Intensity-dependent Rabi model with a Kerr term: bounds on ⟨σz⟩

A doublet (σz = ±1, σ₊ = σ₋† = |↑⟩⟨↓|) couples to an untruncated oscillator a. In units of a's quantum,
H = a†a + 0.5σz + 0.1a†²a² + 0.6(a√(a†a) + √(a†a)a†)(σ₊ + σ₋).
Enclose ⟨σz⟩ in the lowest of the states that H connects to |0,↓⟩ (no quanta).

Bounds are rounded outwards (lower ones down, upper ones up), and pivots are rounded down. Widths come from the printed numbers.

a√(a†a)σ₊ annihilates |0,↓⟩, and √(a†a)a†σ₊ and √(a†a)a†σ₋ alternately generate |0,↓⟩, |1,↑⟩, |2,↓⟩, |3,↑⟩, |4,↓⟩, …. In this chain d(n) = ⟨n|H|n⟩ and β(n) = ⟨n−1|H|n⟩², counting sites from 0.
|2j,↓⟩: d(2j) = 2j − 0.5 + 0.1(2j)(2j−1) = 0.4j² + 1.8j − 0.5, β(2j) = 0.36(2j)².
|2j+1,↑⟩: d(2j+1) = (2j+1) + 0.5 + 0.1(2j+1)(2j) = 0.4j² + 2.2j + 1.5, β(2j+1) = 0.36(2j+1)².
Thus d = −0.5, 1.5, 1.7, 4.1, 4.7, 7.5, 8.5, 11.7, … and β = 0, 0.36, 1.44, 3.24, 5.76, 9, 12.96, 17.64, ….

The lowest state is a trial state for H + εσz, whose lowest level therefore obeys E(ε) ≤ E(0) + ε⟨σz⟩. So E(0) is needed from above, and E(±ε) from below. The state ψ = (200, −90, 70, −36, 21, −10, 4, −1) has Σψ² = 54854 and Σdψ² = −20000 + 12150 + 8330 + 5313.6 + 2072.7 + 750 + 136 + 11.7 = 8764, and the links subtract 2(18000√0.36 + 6300√1.44 + 2520√3.24 + 756√5.76 + 210√9 + 40√12.96 + 4√17.64) ≥ 51002.4, so ⟨H⟩ ≤ (8764 − 51002.4)/54854 ≤ −0.77. Its own value of σz, (−40000 + 8100 − 4900 + 1296 − 441 + 100 − 16 + 1)/54854 ≈ −0.654, is no bound.

For ε = 0.05, d(2j) = 0.4j² + 1.8j − 0.55 and d(2j+1) = 0.4j² + 2.2j + 1.55. For any weight q > 0, a link can lower the energy by at most qψ(n)² + (β/q)ψ(n−1)², by a completed square. So H ≥ diag R, with R(n) = d(n) − q(n) − β(n+1)/q(n+1) and q(0) = 0. The weights q(2j) = 0.8(2j) and q(2j+1) = 0.8(2j+1) give
R(2j) = 0.4j² + 1.8j − 0.55 − 0.8(2j) − 0.45(2j+1) = 0.4j² − 0.7j − 1,
R(2j+1) = 0.4j² + 2.2j + 1.55 − 0.8(2j+1) − 0.45(2j+2) = 0.4j² − 0.3j − 0.15.
Beyond site 7, R(n) ≥ R(8) = 2.6 ≥ x = −0.8039, so there the pivots of H − x, eliminated inwards by p(n) = d(n) − x − β(n+1)/p(n+1), are at least q(n). From q(8) = 6.4, rounding down:
p(7): 12.5539 − 23.04/6.4 → 8.9539
p(6): 9.2539 − 17.64/8.9539 → 7.2838
p(5): 8.3539 − 12.96/7.2838 → 6.5746
p(4): 5.4539 − 9/6.5746 → 4.0849
p(3): 4.9539 − 5.76/4.0849 → 3.5438
p(2): 2.4539 − 3.24/3.5438 → 1.5396
p(1): 2.3539 − 1.44/1.5396 → 1.4185
p(0): 0.2539 − 0.36/1.4185 → 0.0001
All are positive, so E(0.05) ≥ −0.8039.

For ε = −0.05, d(2j) = 0.4j² + 1.8j − 0.45 and d(2j+1) = 0.4j² + 2.2j + 1.45. The same q gives R(2j) = 0.4j² − 0.7j − 0.9 and R(2j+1) = 0.4j² − 0.3j − 0.25. Beyond site 7, R(n) ≥ R(8) = 2.7 ≥ x = −0.7388, and from q(8) = 6.4:
p(7): 12.3888 − 23.04/6.4 → 8.7888
p(6): 9.2888 − 17.64/8.7888 → 7.2817
p(5): 8.1888 − 12.96/7.2817 → 6.4089
p(4): 5.4888 − 9/6.4089 → 4.0845
p(3): 4.7888 − 5.76/4.0845 → 3.3785
p(2): 2.4888 − 3.24/3.3785 → 1.5297
p(1): 2.1888 − 1.44/1.5297 → 1.2474
p(0): 0.2888 − 0.36/1.2474 → 0.0001
So E(−0.05) ≥ −0.7388.

Hence ⟨σz⟩ ≥ (−0.8039 + 0.77)/0.05 = −0.678 and ⟨σz⟩ ≤ (−0.77 + 0.7388)/0.05 = −0.624. With more digits in the energies:
last site kept | ε | lower | upper | width/range of σz
3 | ±0.1 | −1.01 | −0.24 | 0.39
3 | ±0.01 | −3.87 | 2.64 | 3.3
3 | ±0.001 | −33.1 | 31.9 | 33
7 | ±0.1 | −0.687 | −0.613 | 0.037
7 | ±0.01 | −0.679 | −0.625 | 0.027
7 | ±0.001 | −0.89 | −0.42 | 0.24
13 | ±0.1 | −0.685 | −0.615 | 0.035
13 | ±0.01 | −0.6561 | −0.6491 | 0.0035
13 | ±0.001 | −0.65299 | −0.65229 | 3.5e-4

The curvature −E″(0) ≈ 0.69 adds about 0.69|ε| to the width at small ε, while errors in the energies are divided by |ε|. From the row with last site 13 and ε = ±0.001, −0.65299 ≤ ⟨σz⟩ ≤ −0.65229.